Bounds on the spread of a 7a₁ hole in chlorosilane

Chlorosilane, H₃SiCl, has Si–Cl in that order along the threefold axis z, and one H in the yz plane. It has Si–H = 1.49 Å, Si–Cl = 2.08 Å and ∠HSiCl = 109°. Ĥ is the Coulomb Hamiltonian of 14 electrons (20 more are frozen) in 9 orbitals: 7a₁² 8a₁² 3e⁴ 9a₁² 4e⁴ of Hartree–Fock (RHF) in cc-pVDZ, and the lowest 2 of the 4 virtual combinations closest to the STO-3G space. Its rounded integrals define a finite-basis problem, not the continuum one. Energies are in eV, with totals counted from E(RHF) = −750.222 Eh. The Fock levels are 7a₁ −29.80 (90% on Cl), 8a₁ −19.96 (50% on Si), 3e −14.35 (41% on H), 9a₁ −14.31 (67% on Cl), 4e −12.24 (71% on Cl), 10a₁ 7.84 (67% on Si) and 11a₁ 11.60 (54% on Si). Percentages are uncertified weights of orbitals on sets of like atoms and, below, of vectors in excitations i → a of the RHF determinant (only the largest are listed).

ψ is the lowest of 302 ¹A′ states (in Cs). An electron is suddenly removed from 7a₁. Bound the probability F(t) that the ion is left less than t above ψ, from k Lanczos steps on the normalized hole state. Their diagonal and off-diagonal elements a_k and b_k are fixed by its first 2k energy moments (ψ comes from an untimed, verified diagonalization). Bounds are rounded outwards. Widths are taken from the printed bounds; other table entries, intermediate steps and diagnostics use unrounded values.

The 7a₁ spin orbital has occupation 0.9994, and its hole spreads over 980 ²A′ states with mean a₁ = 29.911, against Koopmans' 29.80. The variance, b₁² = 3.894², is 61% 7a₁ 9a₁ → 10a₁, 15% 7a₁² → 10a₁ and 9.8% 8a₁ 9a₁ → 10a₁. By Cantelli, F(26) ≤ 3.894²/(3.894² + 3.911²) ≈ 0.498 and F(38) ≥ 8.089²/(3.894² + 8.089²) ≈ 0.811.

With a₂ = 46.331 and b₂ = 9.248, the orthonormal polynomials at t = 32 are p₁ = 2.089/3.894 = 0.5365 and p₂ = (−14.331×0.5365 − 3.894)/9.248 = −1.2524. So a line at 32 can hold at most 1/(1 + 0.5365² + 1.2524²) ≈ 0.351. It does so when the Lanczos matrix is extended to 3×3 with the diagonal element 32 − 9.248×0.5365/(−1.2524) ≈ 36.0, which gives the rounded weights 0.6275 at 27.9, 0.3501 at 32 and 0.0224 at 52.3. By the Chebyshev–Markov–Stieltjes inequalities, its weight below t, without and with that line, encloses the true one: F(32) is in [0.627, 0.978]. No gap is needed.

The chain goes on with (a, b) = (49.4, 14.7), (47.5, 17.9), …, and 32 steps take 65 ms. The table bounds F(t), and its last row the most that any cell of a fine partition of the energy axis can hold:
t | k = 1 | k = 2 | k = 4 | k = 8 | k = 16 | k = 32
26 | [0, 0.498] | [0, 0.193] | [0, 0.087] | [0, 0.058] | [0.001, 0.025] | [0.001, 0.003]
28 | [0, 0.807] | [0, 0.648] | [0, 0.557] | [0, 0.497] | [0.001, 0.405] | [0.095, 0.329]
29 | [0, 0.949] | [0, 0.948] | [0.011, 0.930] | [0.034, 0.910] | [0.108, 0.864] | [0.282, 0.497]
30 | [0, 1] | [0.148, 0.973] | [0.331, 0.954] | [0.415, 0.944] | [0.529, 0.924] | [0.797, 0.906]
31 | [0.072, 1] | [0.438, 0.976] | [0.595, 0.961] | [0.658, 0.953] | [0.749, 0.937] | [0.882, 0.911]
32 | [0.223, 1] | [0.627, 0.978] | [0.724, 0.965] | [0.771, 0.958] | [0.836, 0.945] | [0.896, 0.915]
34 | [0.524, 1] | [0.796, 0.982] | [0.834, 0.972] | [0.869, 0.963] | [0.900, 0.956] | [0.907, 0.948]
38 | [0.811, 1] | [0.893, 0.989] | [0.907, 0.983] | [0.929, 0.971] | [0.945, 0.961] | [0.954, 0.957]
any one line | ≤ 1 | ≤ 0.97 | ≤ 0.93 | ≤ 0.89 | ≤ 0.78 | ≤ 0.60

Diagonalization (uncertified) finds the main lines 0.054 at 27.68 (51% 9a₁² → 10a₁), 0.25 at 27.88 (29% 3e 4e → 10a₁), 0.55 at 29.37 (55% 7a₁ hole) and 0.029 at 34.50 (49% 8a₁ 9a₁ → 10a₁). The widest interval left, at t = 28, is 0.12 eV from the line at 27.88. By k = 32, at least 40% of the 7a₁ hole is provably outside its strongest line.

For each hole, the same bounds on F at a window's two ends bound the weight in it:
hole | occupation | a₁ | b₁ | k | heaviest Ritz line | window | weight in it
7a₁ | 0.999 | 29.91 | 3.89 | 32 | 0.584 at 29.38 | 27 to 31 | [0.876, 0.909]
8a₁ | 0.998 | 19.98 | 3.06 | 32 | 0.935 at 19.25 | 17 to 21 | [0.935, 0.936]
3e | 0.999 | 14.34 | 3.25 | 32 | 0.959 at 13.70 | 12 to 16 | [0.959, 0.960]
9a₁ | 0.995 | 14.47 | 3.56 | 32 | 0.970 at 13.89 | 12 to 16 | [0.969, 0.970]
4e | 0.999 | 12.30 | 3.40 | 32 | 0.967 at 11.70 | 10 to 14 | [0.966, 0.968]